A contact force in a linear-plus-cubic potential

(a) A particle on the line has H = −d²/dx² − δ(x) + V with V = |x|³/4 + |x|/4 (ħ²/2m = 1). Enclose its lowest energy E₀.
(b) As in (a), with V = |x|³/4 + |x|.
(c) As in (a), with V = |x|³/4 + 2|x|.

Bounds are rounded outwards (lower ones down, upper ones up). Gaps and percentages come from the rounded numbers as printed.

(a) The ground state is even, so work on x > 0. The energy is ∫(ψ′² + Vψ²) − (1/2)ψ(0)². Completing the square with any W gives ∫((ψ′ + Wψ)² + Uψ²), with U = V + W′ − W², plus a boundary term. The boundary term is (W(0) − 1/2)ψ(0)², so W(0) = 1/2 gives E₀ ≥ inf U.

For W = 1/2, U = x³/4 + x/4 − 1/4, and
  U + 1/4 = x³/4 + x/4 ≥ 0
so E₀ ≥ −1/4 = −0.25.

With W = 1/2 + ax, inf U is largest near a = 0.384. For W = 1/2 + x/3, U = x³/4 + x/4 + 1/3 − (x²/9 + x/3 + 1/4), and
  U − 9/200 = x³/4 − x²/9 − x/12 + 23/600 = (x − 1/2)²(x/4 + 5/96) + (25/288)(x − 27/50)² ≥ 0
so E₀ ≥ 9/200 = 0.045.

Upper bound. In this form of the energy a trial state needs no condition at 0. Take ψ = (1 + x)φ with φ = e^(−3x/2), so that ψ′/φ = −3x/2 − 1/2. Averaging over the normalized φ², ⟨xⁿ⁺¹⟩/⟨xⁿ⟩ = (n + 1)/3, so ⟨x⟩ = 1/3, ⟨x²⟩ = 2/9, ⟨x³⟩ = 2/9, ⟨x⁴⟩ = 8/27 and ⟨x⁵⟩ = 40/81. Then
  norm = ⟨x² + 2x + 1⟩ = 2/9 + 2/3 + 1 = 17/9
  kinetic = ⟨9x²/4 + 3x/2 + 1/4⟩ = 1/2 + 1/2 + 1/4 = 5/4
  potential = ⟨x⁵/4 + x⁴/2 + x³/2 + x²/2 + x/4⟩ = 10/81 + 4/27 + 1/9 + 1/9 + 1/12 = 187/324
Also ψ(0)²/∫φ² = 3, so E₀ ≤ (5/4 + 187/324 − 3/2)/(17/9) = 53/306 < 0.174.

So 0.045 ≤ E₀ ≤ 0.174, a gap of 33% of the height above the sum of min V and the bare contact level (0.390). Numerically (uncertified) E₀ ≈ 0.1396. On the same scale the lower bounds −0.250 and 0.045 miss it by 100% and 24%, and the upper by 8.8%.

(b) The boundary term is (W(0) − 1/2)ψ(0)², so W(0) = 1/2 gives E₀ ≥ inf U.

For W = 1/2, U = x³/4 + x − 1/4, and
  U + 1/4 = x³/4 + x ≥ 0
so E₀ ≥ −1/4 = −0.25.

With W = 1/2 + ax, inf U is largest near a = 0.724. For W = 1/2 + 18x/25, U = x³/4 + x + 18/25 − (324x²/625 + 18x/25 + 1/4), and
  U − 47/100 = x³/4 − 324x²/625 + 7x/25 = (1/4)x(x − 648/625)² + 4399x/390625 ≥ 0
so E₀ ≥ 47/100 = 0.47.

Upper bound. Take ψ = (1 + 3x/2)φ with φ = e^(−15x/8), so that ψ′/φ = −45x/16 − 3/8. Averaging over the normalized φ², ⟨xⁿ⁺¹⟩/⟨xⁿ⟩ = 4(n + 1)/15, so ⟨x⟩ = 4/15, ⟨x²⟩ = 32/225, ⟨x³⟩ = 128/1125, ⟨x⁴⟩ = 2048/16875 and ⟨x⁵⟩ = 8192/50625. Then
  norm = ⟨9x²/4 + 3x + 1⟩ = 8/25 + 4/5 + 1 = 53/25
  kinetic = ⟨2025x²/256 + 135x/64 + 9/64⟩ = 9/8 + 9/16 + 9/64 = 117/64
  potential = ⟨9x⁵/16 + 3x⁴/4 + 5x³/2 + 3x² + x⟩ = 512/5625 + 512/5625 + 64/225 + 32/75 + 4/15 = 6524/5625
Also ψ(0)²/∫φ² = 15/4, so E₀ ≤ (117/64 + 6524/5625 − 15/8)/(53/25) < 0.5250.

Take ψ = (1 + 2x + 2x²)φ with φ = e^(−5x/2), so that ψ′/φ = −5x² − x − 1/2. Averaging over the normalized φ², ⟨xⁿ⁺¹⟩/⟨xⁿ⟩ = (n + 1)/5, so ⟨x⟩ = 1/5, ⟨x²⟩ = 2/25, ⟨x³⟩ = 6/125, ⟨x⁴⟩ = 24/625, ⟨x⁵⟩ = 24/625, ⟨x⁶⟩ = 144/3125 and ⟨x⁷⟩ = 1008/15625. Then
  norm = ⟨4x⁴ + 8x³ + 8x² + 4x + 1⟩ = 96/625 + 48/125 + 16/25 + 4/5 + 1 = 1861/625
  kinetic = ⟨25x⁴ + 10x³ + 6x² + x + 1/4⟩ = 24/25 + 12/25 + 12/25 + 1/5 + 1/4 = 237/100
  potential = ⟨x⁷ + 2x⁶ + 6x⁵ + 9x⁴ + 33x³/4 + 4x² + x⟩ = 1008/15625 + 288/3125 + 144/625 + 216/625 + 99/250 + 8/25 + 1/5 = 51521/31250
Also ψ(0)²/∫φ² = 5, so E₀ ≤ (237/100 + 51521/31250 − 5/2)/(1861/625) < 0.5101.

So 0.4700 ≤ E₀ ≤ 0.5101, a gap of 5.3% of the height above the sum of min V and the bare contact level (0.756). Numerically (uncertified) E₀ ≈ 0.50587. On the same scale the lower bounds −0.2500 and 0.4700 miss it by 100% and 4.7%, and the upper bounds 0.5250 and 0.5101 by 2.5% and 0.56%.

(c) The boundary term is (W(0) − 1/2)ψ(0)², so W(0) = 1/2 gives E₀ ≥ inf U.

For W = 1/2, U = x³/4 + 2x − 1/4, and
  U + 1/4 = x³/4 + 2x ≥ 0
so E₀ ≥ −1/4 = −0.25.

With W = 1/2 + ax, inf U is largest near a = 1.00. For W = 1/2 + x, U = x³/4 + 2x + 1 − (x² + x + 1/4), and
  U − 3/4 = x³/4 − x² + x = (1/4)x(x − 2)² ≥ 0
so E₀ ≥ 3/4 = 0.75.

With W = 1/2 + ax/(x + 2), inf U is largest near a = 2.38. For W = 1/2 + 5x/(2(x + 2)), U = x³/4 + 2x + 5/(x + 2)² − (3x + 1)²/(x + 2)², and
  (x + 2)²(U − 33/40) = x⁵/4 + x⁴ + 3x³ − 73x²/40 − 13x/10 + 7/10 = (x − 1/2)²(x³/4 + 5x²/4 + 67x/16 + 951/640) + (361/640)(x − 29/38)² ≥ 0
so E₀ ≥ 33/40 = 0.825.

With W = 1/2 + ax/(x + 5), inf U is largest near a = 5.77. For W = 1/2 + 23x/(4(x + 5)), U = x³/4 + 2x + 115/(4(x + 5)²) − 25(5x + 2)²/(16(x + 5)²), and
  (x + 5)²(U − 9/10) = x⁵/4 + 5x⁴/2 + 33x³/4 − 1597x²/80 + 39x/4 = x²(x − 1)²(x/4 + 3) + 14x(x − 5/6)² + 89x²/240 + x/36 ≥ 0
so E₀ ≥ 9/10 = 0.9.

Upper bound. Take ψ = (1 + 3x/2)φ with φ = e^(−2x), so that ψ′/φ = −3x − 1/2. Averaging over the normalized φ², ⟨xⁿ⁺¹⟩/⟨xⁿ⟩ = (n + 1)/4, so ⟨x⟩ = 1/4, ⟨x²⟩ = 1/8, ⟨x³⟩ = 3/32, ⟨x⁴⟩ = 3/32 and ⟨x⁵⟩ = 15/128. Then
  norm = ⟨9x²/4 + 3x + 1⟩ = 9/32 + 3/4 + 1 = 65/32
  kinetic = ⟨9x² + 3x + 1/4⟩ = 9/8 + 3/4 + 1/4 = 17/8
  potential = ⟨9x⁵/16 + 3x⁴/4 + 19x³/4 + 6x² + 2x⟩ = 135/2048 + 9/128 + 57/128 + 3/4 + 1/2 = 3751/2048
Also ψ(0)²/∫φ² = 4, so E₀ ≤ (17/8 + 3751/2048 − 2)/(65/32) = 4007/4160 < 0.964.

So 0.900 ≤ E₀ ≤ 0.964, a gap of 5.4% of the height above the sum of min V and the bare contact level (1.19). Numerically (uncertified) E₀ ≈ 0.9417. On the same scale the lower bounds −0.250, 0.750, 0.825 and 0.900 miss it by 100%, 16%, 9.8% and 3.5%, and the upper by 1.9%.